The best shape of cluster for the t–J model on the square-kagome lattice at n = 3/4

Spin-½ electrons move on an infinite two-dimensional lattice with sites A, B, C, D, E and F in each cell, and the operators c are projected so that no site is doubly occupied. Each cell's bonds, with the far end's cell offset in brackets, are of two types:
  α: A–B, A–C, B–D, C–D
  β: A–E, A–F, B–E, C–F, E–C(1,0), E–D(1,0), F–B(0,1), F–D(0,1)
Each site has four bonds.

  H = Σ_bonds [−t T_ij + J(S_i·S_j − (1/4) n_i n_j)],

with T_ij = Σ_σ (c†_iσ c_jσ + h.c.), n_i = n_i↑ + n_i↓ and S_i the spin at i. Here t = 1 and J = 1.5. There are n = 3/4 electrons per site, or 9/2 per cell, and e is the ground-state energy per site.

Which of these clusters of seven sites gives the highest lower bound on e? Sites are named by position, so B10 is site B of cell (1,0).
  (a) A00 B00 F00 A01 B01 F01 B02
  (b) A00 B00 D00 F00 A01 B01 F01
  (c) A00 B00 E00 A10 C10 E10 C20
  (d) A01 B01 E01 F10 B11 D11 E11
  (e) A00 B00 C00 E00 C10 D10 F10
  (f) E01 F10 A11 B11 C11 E11 F11
  (g) A00 B00 C00 D00 E00 C10 D10
  (h) A00 B00 C00 D00 E00 F00 B01
  (i) E01 F10 A11 B11 C11 D11 E11

Bounds are rounded outwards (lower ones down, upper ones up). Gaps come from the printed numbers.

Averaging a ground state over the lattice's symmetries keeps its energy and gives equivalent terms equal means. The equivalent sites are A ~ B ~ C ~ D and E ~ F. So if a cluster operator h has the same total coefficient, for each type of term, as one cell of H − μ Σ n_i, then 6e − 4.5μ = ⟨h⟩, which is at least the lowest level λ of h over all sectors of particle number and Sᶻ. Each bound has its own best μ, and a cluster's means refer to a mixture of the lowest states of h with the right density. A cell has four α bonds and eight β bonds, so with the sites numbered as listed, equal weights are:
cluster | bonds | shape | weight of a bond (α, β) | of a site (A, E)
(a) | α 12 45, β 13 35 46 67 | path | 2, 2 | 4/5, 1
(b) | α 12 23 56, β 14 46 57 | path | 4/3, 8/3 | 4/5, 1
(c) | α 12 45, β 13 23 35 46 67 | triangle, four dangling sites | 2, 8/5 | 4/5, 1
(d) | α 12 56, β 13 23 36 45 46 57 | two triangles, one dangling site | 2, 4/3 | 1, 2/3
(e) | α 12 13 56, β 14 24 45 46 57 | two triangles, two dangling sites | 4/3, 8/5 | 4/5, 1
(f) | α 34 35, β 15 24 36 37 46 57 | two triangles, two dangling sites | 2, 4/3 | 4/3, 1/2
(g) | α 12 13 24 34 67, β 15 25 56 57 | two triangles, 4-ring | 4/5, 2 | 2/3, 2
(h) | α 12 13 24 34, β 15 16 25 36 67 | two triangles, 4-ring, one dangling site | 1, 8/5 | 4/5, 1
(i) | α 34 35 46 56, β 15 16 24 26 37 47 | three triangles, 4-ring | 1, 4/3 | 1, 2/3

Upper bounds come from trial states. Uncorrelated sites, filled at random, have energy −27/64. A Fermi sea with one fixed spin direction on each site in a doubled cell (a net spin of 0.11 per site, densities that differ by up to 0.66 on equivalent sites) gives e ≤ −1.0242. Separate strips holding 11/12 of the bonds, in matrix-product states of bond dimension 120, give e ≤ −1.5091. A gap is the distance from a lower bound to −1.5091, relative to the energy −27/64 + 1.5091 ≈ 1.0872 gained over the uncorrelated sites.

Each bound is at its best μ. N lists the particle numbers in one optimal mixture, with uncertified probabilities.
cluster | equal weights | optimized weights | gap | N | seconds
(a) | −2.1077 | −2.0656 | 51% | 5 (0.75), 6 (0.25) | 0.5
(b) | −2.1605 | −2.0739 | 52% | 5 (0.76), 6 (0.24) | 0.4
(c) | −2.0971 | −1.9764 | 43% | 5 (0.74), 6 (0.26) | 0.3
(d) | −1.9803 | −1.8446 | 31% | 4 (0.09), 5 (0.56), 6 (0.35) | 0.4
(e) | −1.8414 | −1.7834 | 25% | 5 (0.75), 6 (0.25) | 0.4
(f) | −1.8211 | −1.7704 | 24% | 5 (0.77), 6 (0.23) | 0.3
(g) | −1.8112 | −1.7123 | 19% | 4 (0.13), 5 (0.38), 6 (0.49) | 0.3
(h) | −1.8245 | −1.7303 | 20% | 5 (0.75), 6 (0.25) | 0.5
(i) | −1.8042 | −1.7533 | 22% | 5 (0.75), 6 (0.25) | 0.3

Cluster (g) is best after optimization, while with equal weights (i) is best. More bonds do not settle it: (i) has 10, against 9 in (g). Reweighting helps (d) most, by 0.1357.

The weights of (b), at μ = −0.73, round to
  h = −1.55 T_12 − 0.49 T_23 − 1.96 T_56 − 3.36 T_14 − 3.61 T_46 − 1.03 T_57 + 2.4 S_1·S_2 + 0.61 S_2·S_3 + 2.99 S_5·S_6 + 5.22 S_1·S_4 + 5.64 S_4·S_6 + 1.14 S_5·S_7 − 0.37 n_1 n_2 − 0.37 n_2 n_3 − 0.76 n_5 n_6 − 1.44 n_1 n_4 − 1.38 n_4 n_6 − 0.18 n_5 n_7 + 0.97 n_1 + 0.26 n_2 + 0.23 n_3 + 0.3 n_5 + 1.16 n_6 + 1.65 n_4 − 0.19 n_7.
With 0, 1, 2, … electrons the lowest levels are about 0.00, −4.01, −7.03, −8.27, −9.05, −9.158, −9.158, −8.39. The proved minimum gives e ≥ [−9.1583 − 0.73 × 4.5]/6 ≥ −2.0739.

The weights of (h), at μ = −0.16, round to
  h = −1.25 T_12 − 1.19 T_13 − 0.78 T_24 − 0.78 T_34 − 1.71 T_15 − 2.85 T_16 − 0.53 T_25 − 0.99 T_36 − 1.92 T_67 + 2.09 S_1·S_2 + 2.48 S_1·S_3 + 0.63 S_2·S_4 + 0.8 S_3·S_4 + 3.08 S_1·S_5 + 4.58 S_1·S_6 + 0.53 S_2·S_5 + 2.17 S_3·S_6 + 1.64 S_6·S_7 − 1.03 n_1 n_2 − 0.15 n_1 n_3 − 0.41 n_2 n_4 + 0.09 n_3 n_4 − 1.16 n_1 n_5 − 0.59 n_1 n_6 − 1.47 n_2 n_5 + 0.57 n_3 n_6 − 0.35 n_6 n_7 + 0.97 n_1 + 1.64 n_2 − 1.47 n_3 − 0.14 n_4 − 0.36 n_7 + 1.72 n_5 − 1.4 n_6.
The levels are about 0.00, −4.81, −8.34, −9.14, −9.47, −9.662, −9.665, −9.30. The proved minimum gives e ≥ [−9.6651 − 0.16 × 4.5]/6 ≥ −1.7309. A separate certificate, not shown, has less rounded coefficients, and its own minimum over all particle numbers gives −1.7303.

For (g), at μ = −0.35, h is the sum over rows of the coefficient times the average of the operators.
operators | equal share | mean at equal shares (uncertified) | optimized coefficient, rounded
T_ij on α bonds, total −4:
  T_12 | 1/5 | 0.33 | −0.13
  T_13, T_24 | 2/5 | 0.20 | −3.34
  T_34 | 1/5 | 0.21 | −0.95
  T_67 | 1/5 | 0.53 | 0.42
T_ij on β bonds, total −8:
  T_15, T_25 | 1/2 | 0.38 | −4.74
  T_56, T_57 | 1/2 | 0.54 | −3.26
S_i·S_j on α bonds, total 6:
  S_1·S_2 | 1/5 | −0.32 | 2.39
  S_1·S_3, S_2·S_4 | 2/5 | −0.31 | 3.2
  S_3·S_4 | 1/5 | −0.40 | 0.18
  S_6·S_7 | 1/5 | −0.34 | 0.23
n_i n_j on α bonds, total −1.5:
  n_1 n_2 | 1/5 | 0.61 | −0.57
  n_1 n_3, n_2 n_4 | 2/5 | 0.68 | −0.79
  n_3 n_4 | 1/5 | 0.73 | 0.63
  n_6 n_7 | 1/5 | 0.45 | −0.77
S_i·S_j on β bonds, total 12:
  S_1·S_5, S_2·S_5 | 1/2 | −0.11 | 7.57
  S_5·S_6, S_5·S_7 | 1/2 | −0.17 | 4.43
n_i n_j on β bonds, total −3:
  n_1 n_5, n_2 n_5 | 1/2 | 0.51 | −2.2
  n_5 n_6, n_5 n_7 | 1/2 | 0.42 | −0.8
n_i on A, B, C and D, total 1.4:
  n_1, n_2 | 1/3 | 0.79 | 1.41
  n_3, n_4 | 1/3 | 0.84 | −1.49
  n_6, n_7 | 1/3 | 0.72 | 1.48
The terms that leave no choice add 0.7 n_5.
The levels are about 0.00, −3.88, −7.40, −8.44, −8.701, −8.697, −8.700, −8.25. The proved minimum gives e ≥ [−8.7015 − 0.35 × 4.5]/6 ≥ −1.7128. A separate certificate with less rounded coefficients gives −1.7123. Equal weights let ⟨T_67⟩ exceed ⟨T_13⟩ by 0.33, and the optimum brings both to about 0.29.

The gap 0.2032 of (g) splits among the terms of H by the difference of their uncertified means:
term | coefficient per site | mean in the bound | in the best trial state | part of the gap
T_ij on α bonds | −2/3 | 0.28776 | 0.27429 | 0.009
T_ij on β bonds | −4/3 | 0.42993 | 0.34509 | 0.113
S_i·S_j on α bonds | 1 | −0.25625 | −0.20432 | 0.052
n_i n_j on α bonds | −0.25 | 0.58995 | 0.57279 | 0.004
S_i·S_j on β bonds | 2 | −0.14817 | −0.13204 | 0.032
n_i n_j on β bonds | −0.5 | 0.49424 | 0.50920 | −0.007

Two shapes can share H, each adding its own λ. Pairing (g) with (i) gives −1.6813, with (h) −1.6879 and with (f) −1.7090, and pairing it with (a), (b), (c), (d) or (e) gains nothing at this precision.

Result: −1.6813 ≤ e ≤ −1.5091, a gap of 16%. The lower bound comes from pairing (g) with (i), by a separate certificate that is not shown. The best mean-field energy found, −1.0242, is too high by 0.4849 to 0.6571.

With J set to zero, the optimized bounds become (a) −0.9240, (b) −0.9265, (c) −0.9159, (d) −0.8988, (e) −0.8605, (f) −0.8589, (g) −0.8274, (h) −0.8328 and (i) −0.8225, so now (i) is best.